Weighted clusters for the spin-1 Heisenberg model with single-ion anisotropy on the body-centred tetragonal lattice, J = (1, 0.8), Δ = 1, D = 4

Spins 1 sit on the infinite body-centred tetragonal lattice (square layers, each over the squares' centres of the last). Its 3D cell has one site (A), and A(0,0,1) is A shifted by (0,0,1) cells. Each cell's six bonds form two symmetry classes:
class 1, J₁ = 1: A–A(0,0,1), A–A(1,−1,0) (in a layer, making sheets)
class 2, J₂ = 0.8: A–A(1,0,0), A–A(0,1,0), A–A(1,0,1), A–A(0,1,1) (between layers, making a connected net)
H = Σ J (SˣᵢSˣⱼ + SʸᵢSʸⱼ + Δ SᶻᵢSᶻⱼ) + D Σ (Sᶻᵢ)² counts each bond once, with Δ = 1, D = 4 and ħ = 1. Bound the ground-state energy per site, e.

Bounds are rounded outwards (lower ones down, upper ones up). Unless stated otherwise, gaps and percentages come from the printed numbers.

Let t₁, t₂ be the means of ⟨SˣSˣ + SʸSʸ⟩ over each class, z₁, z₂ those of ⟨SᶻSᶻ⟩ over each class and q that of ⟨(Sᶻ)²⟩ over the sites. Then e = 2t₁ + 3.2 t₂ + 2z₁ + 3.2 z₂ + 4q. One bond splits by its total Sᶻ, with levels −2, 1, −1, −1, 1, 1 in class 1; −1.6, 0.8, −0.8, −0.8, 0.8, 0.8 in class 2. (Sᶻ)² is 0 or 1. Term by term, e ≥ −2 × 2 − 4 × 1.6 = −10.4000.

Any state bounds e from above. These repeat a unit along the given cell vectors, perhaps with commuting or disjoint gates on top, so that interval arithmetic can evaluate them on the infinite lattice.
optimized unit | repeated by | e ≤
two unentangled spins | (1,0,0) (1,−1,1) (0,1,1) | −0.5 + 10⁻⁶
one 10-site cluster | (2,−1,−1) (1,0,2) (0,2,0) | −0.6345
one 10-site cluster joined by three 3-site gates | (2,−1,−1) (1,0,2) (0,2,0) | −0.6843

For Anderson's cluster bound, spread one cell's total couplings, 2 for t₁, 3.2 for t₂, 2 for z₁, 3.2 for z₂ and 4 for q, over the matching terms in a cluster, to make an operator W. Averaged over its symmetry copies, ⟨W⟩ = e in the ground state, so e ≥ λ for its lowest eigenvalue λ. The weights can be tuned, and other terms added with weights that cancel over equivalent places, since neither changes that average. These are five of 30 clusters tried with tuned weights, each the best trade-off of bound and simplicity in its size range, except III, picked as a weaker contrast:
I, a tetrahedron: A, A(1,0,0), A(0,1,0), A(0,0,−1)
II, a class-2 bond with three of its 18 neighbours: A, A(1,0,0), A(0,0,−1), A(0,1,0), A(1,−1,0)
III, a class-1 square with two of its 26 neighbours: A, A(0,0,1), A(1,−1,1), A(1,−1,0), A(0,−1,0), A(1,0,1)
IV, a triangle with four of its 22 neighbours: A, A(1,0,0), A(0,1,0), A(0,0,−1), A(0,0,1), A(1,0,1), A(0,1,1)
V, a class-1 bond with seven of its 18 neighbours: A, A(0,0,1), A(0,0,2), A(−1,0,0), A(0,−1,0), A(1,0,1), A(0,1,1), A(1,−1,0), A(−1,1,0)

The table has certified lower bounds on e, with the number of free weights in brackets. The gap is from a row's best bound to the best trial state's energy, relative to 3.3510, that state's depth below the infinite-temperature energy 8/3.
cluster | sites | bonds by class | equal weights | tuned weights | added pair terms | added three-site terms | gap | seconds
I | 4 | 2+4 | −2.0573 | none free | none free | none free | 41% | 0.2
II | 5 | 3+5 | −2.2064 | −1.6641 (16) | −1.6322 (22) | −1.5744 (63) | 27% | 1
III | 6 | 4+8 | −1.9549 | −1.9031 (1) | none free | none free | 36% | 2
IV | 7 | 6+8 | −1.6394 | −1.4449 (8) | −1.4344 (11) | −1.4225 (37) | 22% | 4
V | 9 | 6+12 | −1.9461 | −1.3272 (14) | −1.2801 (25) | not run | 18% | 20
On V, tuned weights close 49% of the gap from −1.9461 and added pair terms 3.7%. The 5 sites of II beat the 6 of III by 0.3287.

Number the sites of IV from 1 to 7. Each row's terms share its weight evenly.
for | terms | equal weight | mean in a ground state of that W | tuned weight
t₁ | 1–4, 1–5 | 2/3 | −0.421 | 0.96
t₁ | 2–3, 6–7 | 2/3 | −0.385 | 0.89
t₁ | 2–6, 3–7 | 2/3 | −0.795 | 0.15
t₂ | 1–2, 1–3, 1–6, 1–7 | 1.6 | −0.249 | 1.9
t₂ | 2–4, 3–4, 5–6, 5–7 | 1.6 | −0.457 | 1.3
z₁ | 1–4, 1–5 | 2/3 | −0.043 | 1.22
z₁ | 2–3, 6–7 | 2/3 | −0.038 | −0.63
z₁ | 2–6, 3–7 | 2/3 | −0.095 | 1.41
z₂ | 1–2, 1–3, 1–6, 1–7 | 1.6 | −0.027 | 3.51
z₂ | 2–4, 3–4, 5–6, 5–7 | 1.6 | −0.060 | −0.31
q | 1 | 4/7 | 0.196 | 2.19
q | 2, 3, 6, 7 | 16/7 | 0.224 | 1.78
q | 4, 5 | 8/7 | 0.169 | 0.03
Equal weights let t₁ be −0.795 on 2–6 but −0.385 on the equivalent 2–3. Tuning gives these two terms the weights 0.075 and 0.45, and both means become −0.731 in a mixture of the tuned W's lowest states. For total Sᶻ = 0, 1, 2, 3, 4, W's lowest levels are −1.4449, −1.3737, −1.3280, −1.3648, −1.1592, and no other sector goes below the least of them. With these rounded weights, interval Cholesky factorization proves W ≥ −1.4449, so e ≥ −1.4449.

That optimum still tells apart operators that the lattice makes equivalent. Added terms equalize the sets (a) and (b) in turn.
set | added terms | mean just before its turn | weight
(a) | (Sᶻ₁)²(Sᶻ₅)², (Sᶻ₁)²(Sᶻ₄)² | 0.083 | 0.274
(a) | (Sᶻ₂)²(Sᶻ₃)², (Sᶻ₆)²(Sᶻ₇)² | 0.097 | 0.443
(a) | (Sᶻ₂)²(Sᶻ₆)², (Sᶻ₃)²(Sᶻ₇)² | 0.078 | −0.717
(b) | (Sᶻ₁)²(Sᶻ₂)², (Sᶻ₁)²(Sᶻ₃)², (Sᶻ₁)²(Sᶻ₆)², (Sᶻ₁)²(Sᶻ₇)² | 0.062 | −0.689
(b) | (Sᶻ₂)²(Sᶻ₄)², (Sᶻ₃)²(Sᶻ₄)², (Sᶻ₅)²(Sᶻ₆)², (Sᶻ₅)²(Sᶻ₇)² | 0.073 | 0.689
The 13 earlier weights are now 0.93, 1.043, 0.027, 1.832, 1.368, 1.627, −0.865, 1.238, 3.404, −0.204, 2.27, 1.84, −0.11. With this rounding, W ≥ −1.4345, so e ≥ −1.4345, a gain of 0.0104. With unrounded weights, the two steps bring 64% and 36% of the gain. The table's −1.4344 comes from a separate certificate, with the weights tuned to seven decimals.

The best lower bound is the table's entry for V with added pair terms, whose certificate isn't printed. So −1.2801 ≤ e ≤ −0.6843, which is 0.1843 to 0.7801 below the unentangled state's −0.5.
uncertified mean | optimum of cluster V | best trial state | difference × coefficient in e
t₁ | −0.5513 | −0.7506 | −0.3986
t₂ | −0.2476 | −0.0303 | 0.6954
z₁ | −0.0521 | −0.0282 | 0.0478
z₂ | −0.0265 | −0.0041 | 0.0717
q | 0.2010 | 0.2459 | 0.1796
The last column adds up to 0.5959, which differs from cluster V's gap of 0.5958 owing to rounding.

Retuning cluster IV, without added terms, at other values of D gives these bounds, beside some of its uncertified means:
D | e ≥ | q
1 | −2.4863 | 0.53
2 | −2.0171 | 0.40
3 | −1.6815 | 0.28
5 | −1.2681 | 0.15
6 | −1.1305 | 0.12
8 | −0.9289 | 0.08
Used as a trial state at another D, the original ground state has energy e + (q)(D − 4), which can't be below that row's bound. Since e ≤ −0.6843, D = 1 gives q ≤ (−2.4863 + 0.6843)/(−3) ≤ 0.601.